A spin-5 Bose gas with collision energies 7, 1, 4, 2, 0, 8: bounds for all particle numbers

N bosons of spin f = 5 share one spatial mode, so each has 11 states. With n_F the number of pairs of total spin F = 0, 2, 4, 6, 8, 10,
H = 7 n₀ + n₂ + 4 n₄ + 2 n₆ + 8 n₁₀.
Bound the ground-state energy E_N for every N, and the energy per pair e = lim 2E_N/N².

Bounds are rounded outwards (lower ones down, upper ones up), and the certificate's constant and x_F terms down. Gaps and percentages come from the printed numbers.

The energy per pair is linear in the fractions x_F of pairs with each F, and any condensate bounds it from above. In one Zeeman state the x_F are squared Clebsch–Gordan coefficients, and the energies are about 8 for |5⟩, 4.211 for |4⟩, 4.002 for |3⟩, 4.311 for |2⟩, 3.834 for |1⟩ and 4.291 for |0⟩. The lowest has x = (0, 25/143, 20/143, 28/187, 504/2717, 1470/4199). Among all superpositions of two Zeeman states, the following have the two lowest interior minima. The state √p |4⟩ + √(1 − p) |−3⟩ has at most (80/19) p² + (6464/1615) (1 − p)² + 2.5829 p(1 − p), which is at most 2.698 at p = 0.482. The state √p |3⟩ + √(1 − p) |−2⟩ has at most (6464/1615) p² + 4.3106 (1 − p)² + 3.1934 p(1 − p), which is at most 2.872 at p = 0.53. Varying all 11 amplitudes gives e ≤ 2.545, with x ≈ (0.0014, 0.1731, 0.0020, 0.2924, 0.3100, 0.2211).

For k = 1, …, 10, the rank-k multipole's square, N + 2 Σ R_k(F) n_F with the 6j symbol R_k(F) = 11{5 5 F; 5 5 k}, isn't negative. So G_k = Σ R_k(F) x_F ≥ −1/(N − 1), which tends to 0. Minimizing over the x_F under such conditions bounds e from below. Start from e ≥ 0 at x₈ = 1, and each time impose the violated one that gains most. Only the closest runners-up are named, and bounds come from the unrounded minima.
1. G₃ = (−2730 x₀ − 1232 x₂ + 805 x₄ + 1036 x₆ − 924 x₈ + 900 x₁₀)/2730 is −22/65 there. Imposing G₃ ≥ 0 gives e ≥ 0.942, at x₆ = 33/70 and x₈ = 37/70. In its place, G₂ (which was −0.45) would give 0.385.
2. G₂ = (390 x₀ + 277 x₂ + 60 x₄ − 149 x₆ − 174 x₈ + 225 x₁₀)/390 is −0.416 there. Imposing G₂ ≥ 0 gives e ≥ 1.411, at x₂ ≈ 0.357, x₆ ≈ 0.527 and x₈ ≈ 0.116. In its place, G₁ (which was −0.036) would give 1.142.
3. G₁ = (−30 x₀ − 27 x₂ − 20 x₄ − 9 x₆ + 6 x₈ + 25 x₁₀)/30 is −0.456 there. Imposing G₁ ≥ 0 gives e ≥ 2.523, at x₂ ≈ 0.175, x₆ ≈ 0.294, x₈ ≈ 0.311 and x₁₀ ≈ 0.220. In its place, G₆ (which was −0.15) would give 1.828.
All 10 now hold. As Σ x_F = 1,
7 x₀ + x₂ + 4 x₄ + 2 x₆ + 8 x₁₀ ≥ 2.523 + 4.164 G₃ + 3.591 G₂ + 2.439 G₁ + 7.489 x₀ + 1.3226 x₄,
so for every N, 2.523 N(N − 1) − 10.194 N ≤ 2E_N ≤ 2.545 N(N − 1). This certificate is rounded.

Unrounded, the best condensate has, for k ≤ 8, G₁ ≈ 0, G₂ ≈ 0.0022, G₃ ≈ 0, G₄ ≈ 0.15, G₅ ≈ 0.057, G₆ ≈ 0.019, G₇ ≈ 0.24, G₈ ≈ 0.041. With its energy rounded up to 2.545, the excess of 0.022 over 2.523 comes from the certificate's terms (multiplier times value in the unrounded state), led by 7.489·0.00144 for x₀ (49%), 3.591·0.00220 for G₂ (36%) and 1.3226·0.00199 for x₄ (12%). The other 3% is rounding.

Any q of the bosons have at least the q-particle ground energy, so that energy per pair also bounds e. It can be taken for the plain H, or after subtracting the best multiples of the G_k.
q | levels | e ≥, plain | e ≥, with G_k | gap | time
2 | 6 | 0.000 | 2.523 | 2.0% | <1 ms
3 | 18 | 0.855 | 2.523 | 2.0% | 0.1 s
4 | 55 | 1.129 | 2.523 | 2.0% | 0.3 s
6 | 338 | 1.316 | 2.523 | 2.0% | 2 s
Gaps are shares of 11/3 − 2.545, the gain over the mean pair energy. So 2.523 ≤ e ≤ 2.545. With the energy capped at that upper bound, the linear program proves that the optimal condensate has x₀ ≤ 0.003 and a spin per boson, √(30 G₁), of at most 0.52.

At finite N, the bounds on E_N are:
N | ≥ (same certificate) | ≥ (linear program at this N) | ≤ (diagonalization) | ≤ (condensate)
5 | −0.3 | 4.5 | 13.1 | 25.5
6 | 7.2 | 9.7 | 19.8 | 38.2
8 | 29.8 | 29.8 | 51.9 | 71.3
9 | 44.9 | 44.9 | 70.4 | 91.7
12 | 105.3 | 105.3 | 137.4 | 168.0